Weighted clusters for the spin-1/2 J–Q model on the tetragonal lattice, J = (1, 0.5), Q = 5

Spins 1/2 sit on the infinite tetragonal lattice (square layers in a simple stack). Its 3D cell has one site (A), and A(1,0,0) is A shifted by (1,0,0) cells. Each cell's three bonds form two symmetry classes:
class 1, J₁ = 1: A–A(1,0,0), A–A(0,1,0) (in a layer, making sheets)
class 2, J₂ = 0.5: A–A(0,0,1) (between layers, making chains)
H = Σ J Sᵢ·Sⱼ − Q Σ R counts each bond once, with Q = 5 and ħ = 1. Each cell has a term R on the rings A–A(0,0,1)–A(0,1,1)–A(0,1,0) and A–A(0,0,1)–A(1,0,1)–A(1,0,0). On a ring 1–2–3–4, R = Π₁₂Π₃₄ + Π₁₄Π₂₃, with the singlet projector Πᵢⱼ = 1/4 − Sᵢ·Sⱼ. Bound the ground-state energy per site, e.

Bounds are rounded outwards (lower ones down, upper ones up). Unless stated otherwise, gaps and percentages come from the printed numbers.

Let c₁, c₂ be the means of ⟨S·S⟩ over each class and r that of ⟨R⟩ over the rings. Then e = 2c₁ + 0.5 c₂ − 10r. One bond has S·S = −3/4, 1/4 at total spin 0, 1, with levels −0.75, 0.25 in class 1; −0.375, 0.125 in class 2. R lies between 0 and 3/2. Term by term, e ≥ −2 × 0.75 − 0.375 − 2 × 7.5 = −16.8750.

Any state bounds e from above. These repeat a unit along the given cell vectors, perhaps with commuting or disjoint gates on top, so that interval arithmetic can evaluate them on the infinite lattice.
optimized unit | repeated by | e ≤
two unentangled spins | (1,1,0) (1,0,1) (0,1,1) | −5.625 + 10⁻⁶
one 16-site cluster | (2,2,0) (2,−1,1) (1,−1,−2) | −6.8144
one 16-site cluster joined by four 4-site gates | (2,2,0) (2,−1,1) (1,−1,−2) | −7.3043

For Anderson's cluster bound, spread one cell's total couplings, 2 for c₁, 0.5 for c₂ and −10 for r, over the matching terms in a cluster, to make an operator W. Averaged over its symmetry copies, ⟨W⟩ = e in the ground state, so e ≥ λ for its lowest eigenvalue λ. The weights can be tuned, and other terms added with weights that cancel over equivalent places, since neither changes that average. These are six of 43 clusters tried with tuned weights, each the best trade-off of bound and simplicity in its size range, except IV, picked as a weaker contrast:
I, a square with two of its 16 neighbours: A, A(1,0,0), A(1,0,1), A(0,0,1), A(0,1,0), A(0,−1,0)
II, A with five of its six neighbours and two further sites: A, A(−1,0,0), A(0,0,1), A(0,0,−1), A(0,1,0), A(0,−1,0), A(−1,0,1), A(−1,0,−1)
III, A with its six neighbours and four further sites: A, A(−1,0,0), A(0,0,1), A(0,0,−1), A(1,0,0), A(0,1,0), A(0,−1,0), A(0,1,1), A(0,1,−1), A(0,−1,1), A(0,−1,−1)
IV, a class-2 bond with its ten neighbours: A, A(0,0,1), A(0,0,−1), A(0,0,2), A(1,0,0), A(−1,0,0), A(0,1,0), A(0,−1,0), A(1,0,1), A(−1,0,1), A(0,1,1), A(0,−1,1)
V, A with its six neighbours and six further sites: A, A(−1,0,0), A(0,0,1), A(0,0,−1), A(1,0,0), A(0,1,0), A(0,−1,0), A(−1,0,1), A(−1,0,−1), A(0,1,1), A(0,1,−1), A(0,−1,1), A(0,−1,−1)
VI, A with its six neighbours and eight further sites: A, A(0,0,1), A(0,0,−1), A(1,0,0), A(−1,0,0), A(0,1,0), A(0,−1,0), A(1,0,1), A(1,0,−1), A(−1,0,1), A(−1,0,−1), A(0,1,1), A(0,1,−1), A(0,−1,1), A(0,−1,−1)

The table has certified lower bounds on e, with the number of free weights in brackets. The gap is from a row's best bound to the best trial state's energy, relative to 6.0543, that state's depth below the infinite-temperature energy −1.25.
cluster | sites | bonds by class | equal weights | tuned weights | added pair terms | added four-site terms | gap | seconds
I | 6 | 4+2 | −15.7626 | −13.4880 (3) | −13.4731 (5) | −13.4706 (6) | 102% | 0.1
II | 8 | 5+4 | −14.3983 | −9.8319 (3) | −9.6797 (6) | −9.6667 (17) | 39% | 0.3
III | 11 | 8+6 | −10.9059 | −9.0195 (3) | −8.8084 (8) | −8.7347 (39) | 24% | 2
IV | 12 | 8+7 | −13.3757 | −9.1635 (2) | −9.0221 (3) | −9.0010 (10) | 28% | 1
V | 13 | 10+8 | −9.8952 | −8.7677 (7) | −8.5548 (21) | not run | 21% | 2
VI | 15 | 12+10 | −9.4051 | −8.6141 (2) | −8.4606 (6) | not run | 19% | 6
On VI, tuned weights close 38% of the gap from −9.4051 and added pair terms 7.3%. The 11 sites of III beat the 12 of IV by 0.2663.

Number the sites of VI from 1 to 15. Each row's terms share its weight evenly.
for | terms | equal weight | mean in a ground state of that W | tuned weight
c₁ | 1–4, 1–5, 1–6, 1–7 | 2/3 | −0.185 | 7.7
c₁ | 2–8, 2–10, 2–12, 2–14, 3–9, 3–11, 3–13, 3–15 | 4/3 | −0.273 | −5.7
c₂ | 1–2, 1–3 | 0.1 | −0.391 | 5.4
c₂ | 4–8, 4–9, 5–10, 5–11, 6–12, 6–13, 7–14, 7–15 | 0.4 | −0.463 | −4.9
r | 1–2–8–4, 1–2–12–6, 3–1–4–9, 3–1–6–13, 5–10–2–1, 7–14–2–1, 11–5–1–3, 15–7–1–3 | −10 | 0.869 | −10
Equal weights let c₁ be −0.273 on 2–8 but −0.185 on the equivalent 1–4. Tuning gives these two terms the weights −0.71 and 1.9, and both means become −0.212 in a mixture of the tuned W's lowest states. For total Sᶻ = 1/2, 3/2, 5/2, 7/2, 9/2, W's lowest levels are −8.6151, −8.6151, −8.6151, −8.1963, −7.7775, and no other sector goes below the least of them. With these rounded weights, interval Cholesky factorization proves W ≥ −8.6151, so e ≥ −8.6151. The table's −8.6141 comes from a separate certificate, with the weights tuned to seven decimals.

That optimum still tells apart operators that the lattice makes equivalent. Added terms equalize the sets (a), (b) and (c) in turn, each the best of up to four tried, using three of the four further free weights.
set | added terms | mean just before its turn | weight
(a) | S·S on 1–8, 1–9, 1–10, 1–11, 1–12, 1–13, 1–14, 1–15 | 0.141 | −4.3
(a) | S·S on 2–4, 2–5, 2–6, 2–7, 3–4, 3–5, 3–6, 3–7 | 0.187 | 4.3
(b) | S·S on 4–6, 4–7, 5–6, 5–7 | 0.150 | −0.3
(b) | S·S on 8–12, 8–14, 9–13, 9–15, 10–12, 10–14, 11–13, 11–15 | 0.199 | 0.3
(c) | S·S on 4–5, 6–7 | 0.148 | −0.1
(c) | S·S on 8–10, 9–11, 12–14, 13–15 | 0.198 | 0.1
The five earlier weights are now 7.9, −5.9, 6.7, −6.2, −10. With this rounding, W ≥ −8.4672, so e ≥ −8.4672, a gain of 0.1479. With unrounded weights, the three steps bring 86.7%, 8.6% and 4.7% of the gain. The table's −8.4606 comes from a separate certificate, with all six free weights tuned to seven decimals.

The best lower bound is the table's entry for VI with added pair terms, whose certificate isn't printed. So −8.4606 ≤ e ≤ −7.3043, which is 1.6793 to 2.8356 below the unentangled state's −5.625. Diagonalizing 16 sites with periods (2,−1,−1) (1,2,1) (0,2,−2) gives an uncertified −8.1263.
uncertified mean | optimum of cluster VI | best trial state | difference × coefficient in e
c₁ | −0.1982 | −0.2069 | −0.0174
c₂ | −0.4111 | −0.3839 | 0.0136
r | 0.7859 | 0.6699 | 1.1600
The last column adds up to 1.1562, which differs from cluster VI's gap of 1.1563 owing to rounding.

Retuning cluster V, without added terms, at other values of Q gives these bounds, beside its uncertified means:
Q | e ≥ | c₁ | c₂ | r
2 | −3.9054 | −0.25 | −0.40 | 0.80
3 | −5.5174 | −0.23 | −0.41 | 0.81
4 | −7.1401 | −0.22 | −0.41 | 0.81
6 | −10.3979 | −0.20 | −0.42 | 0.82
7 | −12.0297 | −0.20 | −0.42 | 0.82
9 | −15.2961 | −0.19 | −0.42 | 0.82
Used as a trial state at another Q, the original ground state has energy e + (−2r)(Q − 5), which can't be below that row's bound. Since e ≤ −7.3043, Q = 9 gives r ≤ (−15.2961 + 7.3043)/(−8) ≤ 0.999 and Q = 2 gives r ≥ (−3.9054 + 7.3043)/6 ≥ 0.566.